Delsarte–Yudin and Cohn–Woo three-point bounds for 18 particles on the sphere S³ with the Riesz repulsion 1/r⁶

N = 18 classical particles lie on the unit sphere in ℝ⁴, and r is the chord between two. The energy E sums 1/r⁶ over all 153 pairs, and E₀ is its minimum.

Bounds are rounded outwards (lower ones down, upper ones up). The percentages that pairs and triples leave or close come from the printed bounds, and shares of the slack are rounded so that they add up.

With t = x·y = 1 − r²/2, a pair has f(t) = 1/(2 − 2t)³. The zonal polynomials of S³ are P₁ = t, P₂ = (4t² − 1)/3, P₃ = 2t³ − t, P₄ = (16t⁴ − 12t² + 1)/5, P₅ = (16t⁵ − 16t³ + 3t)/3, … By the addition theorem, each structure factor S_k = 1 + (1/9) Σ_pairs P_k(t) is a sum of squares. For h = Σ c_k P_k,
E = 162 c₀ − 9 h(1) + Σ_pairs (f − h) + 9 Σ_(k≥1) c_k S_k,
so E₀ ≥ 162 c₀ − 9 h(1) if h ≤ f and c₁, c₂, … ≥ 0.

Where should h touch f? The uniform moments are ⟨t^j⟩ = 0, 1/4, 0, 1/8, 0, … If S₁ to S_m vanished, a particle's 17 partners would have Σ t^j = 18⟨t^j⟩ − 1 = −1, 7/2, −1, 5/4, −1, … up to j = m. Rule m, the Gauss or Radau quadrature for these sums, puts w partners at each root t of a polynomial. As f's derivatives are nonnegative, its Hermite interpolant there is an h ≤ f. Each has c_k ≥ 0, and proves E₀ ≥ 9 Σ w f. The last column is the rule's own 1 + Σ w P_(m+1)(t), which no real configuration can make negative. All entries are calculated from the unrounded t and w.
m | polynomial | t (w) | f(t) | lower bound | S_(m+1)
1 | 17t + 1 | −1/17 (17) | 0.1053 | 16.1 | −4.6
2 | (t + 1)(32t − 5) | −1 (3.16), 5/32 (13.84) | 0.01563, 0.2081 | 26.3 | −4.2
3 | 26t² + 6t − 5 | −0.569 (7.44), 0.338 (9.56) | 0.03237, 0.4310 | 39.25 | −1.1
4 | (t + 1)(30t² + 2t − 5) | −1 (0.78), −0.443 (7.71), 0.376 (8.5) | 0.01563, 0.04161, 0.5151 | 42.42 | 0.80
At m = 5, 4t³ + 6t² − 1 has a root outside (−1, 1). Rule 4 has S₆ = 4.2, S₇ = −0.39, S₈ = 0.29, S₉ = 0.47, S₁₀ = 1.9. Imposing S_k ≥ 0 up to k = 18 gives 42.53.

For an explicit h of degree 4, round the nodes to −1, −0.4, −0.4, 0.4, 0.4 (doubled where h is tangent). Calculated unrounded and shown to 4 decimals, f's divided differences are
order 0: 0.0156, 0.0456, 0.0456, 0.5787, 0.5787
order 1: 0.0499, 0.0976, 0.6664, 2.8935
order 2: 0.0796, 0.711, 2.7839
order 3: 0.4511, 2.591
order 4: 1.5286
h = 0.0156 + 0.0499(t + 1) + 0.0796(t + 1)(t + 0.4) + 0.4511(t + 1)(t + 0.4)² + 1.5286(t + 1)(t + 0.4)²(t − 0.4)
= 0.0717 + 0.2519t + 1.2583t² + 2.591t³ + 1.5286t⁴
= 0.5773 + 1.5474 P₁ + 1.8035 P₂ + 1.2955 P₃ + 0.4777 P₄.
Here f − h = (t + 1)(t + 0.4)²(t − 0.4)² f⁽⁵⁾(ξ)/120 ≥ 0, h(1) = 5.7014 and E₀ ≥ 42.2.

Could real particles follow rule 4? Call its shells A, B, C. The polynomials ℓ_a = Σ ℓ_ak P_k that are 1 on shell a and 0 on the others are 0.1087 + 0.087 P₁ + 0.9783 P₂, 0.2767 − 1.3668 P₁ − 1.6435 P₂, 0.6146 + 1.2798 P₁ + 0.6652 P₂. Sums of their products would be uniform averages, so a pair in shell c, at t, would carry 18 Σ ℓ_ak ℓ_bk P_k(t)/n_k − ℓ_a(1)δ_bc − ℓ_b(1)δ_ac triangles with the other sides a and b, where n_k = 1, 4, 9 counts harmonics. The table uses the unrounded t and ℓ, and takes each triangle on one of its sides.
ab on c | Gram determinant | count
AA on A | −4 | −0.255
AB on A | −2.082 | 0.594
AC on A | −0.389 | −0.556
BB on A | −0.785 | −1.626
BC on A | −0.004 | 8.746
CC on A | −0.566 | 0.314
BB on B | 0.238 | 2.734
BC on B | 0.614 | 4.145
CC on B | 0.395 | 3.471
CC on C | 0.682 | 4.325
The count is negative for AA on A, AC on A and BB on A. The count is positive, although a negative determinant forbids the triangle, for AB on A, BC on A and CC on A.

For three distinct particles x, y, z let u = x·y, v = x·z, p = y·z − uv and q = (1 − u²)(1 − v²). The zonal polynomials of the azimuths about x become Q₀ = 1, Q₁ = p, Q₂ = (3p² − q)/2, Q₃ = (5p³ − 3pq)/2, Q₄ = (35p⁴ − 30p²q + 3q²)/8, Q₅ = (63p⁵ − 70p³q + 15pq²)/8, … Averaged over triples, M_k[i, j] = 16⟨u^i v^j Q_k⟩ + ⟨u^(i+j) (1 − u²)^k⟩ is positive semidefinite, by the same addition theorem, and the Gram determinant requires q ≥ p². A semidefinite program adds this up to total degree D, and interval arithmetic verifies its bound.
D | moments | nearest shells t (w) with w > 0.06, uncertified | lower bound | seconds
8 | 40 | −1 (0.6), −0.79 (0.6), −0.42 (7.3), 0.18 (0.2), 0.38 (8.2) | 42.81 | 0.2
10 | 66 | …, −0.79 (0.5), −0.51 (3.6), −0.33 (4.1), 0.36 (3.5), 0.4 (4.7) | 43.22 | 0.4
12 | 101 | …, −0.55 (1.9), −0.38 (5.6), −0.01 (0.5), 0.38 (7.3), 0.44 (0.7) | 43.40 | 0.9
14 | 146 | …, −0.64 (1), −0.41 (6.3), −0.15 (0.6), 0.16 (0.3), 0.39 (7.9) | 43.45 | 7.0
16 | 203 | …, −0.47 (4.7), −0.31 (2.3), −0.01 (0.8), 0.29 (0.7), 0.4 (7.2) | 43.70 | 14

The best of 1000 numerical descents has, numerically, 7 kinds of site, with t from −0.999 to 0.476. Its verified energy gives 43.70 ≤ E₀ ≤ 44.75. Pairs alone leave 5.0% of the upper bound. Triples close 12.6% of that at D = 8, 31.1% at D = 10, 39.2% at D = 12, 41.4% at D = 14 and 52.7% at D = 16, leaving 2.3%.

At D = 12 the gain over pairs (uncertified) falls to 28% without M₁, 56% without M₂, 34% without M₃ and 90% without M₄. It stays above 95% without any one of q ≥ p², M₀ and M₅. These tests don't cover the other constraints. At D = 16, S₁ to S₈ are 0, 0.0032, 0.00090, 0.093, 0.98, 3.3, 0.34, 0.39 in the relaxed optimum (where 0 means under 10⁻⁴) and 0.00012, 0.017, 0.0055, 0.10, 1.1, 3.1, 0.38, 0.42 in the trial. On the trial, the certificate's slack comes from penalized triangles (40%), M₂ (23%), M₁ (12%), M₃ (8%), M₄ (7%) and smaller terms (10%). No pair's slack can exceed the gap, so interval bounds on it show that a ground state has every r ≥ 0.65.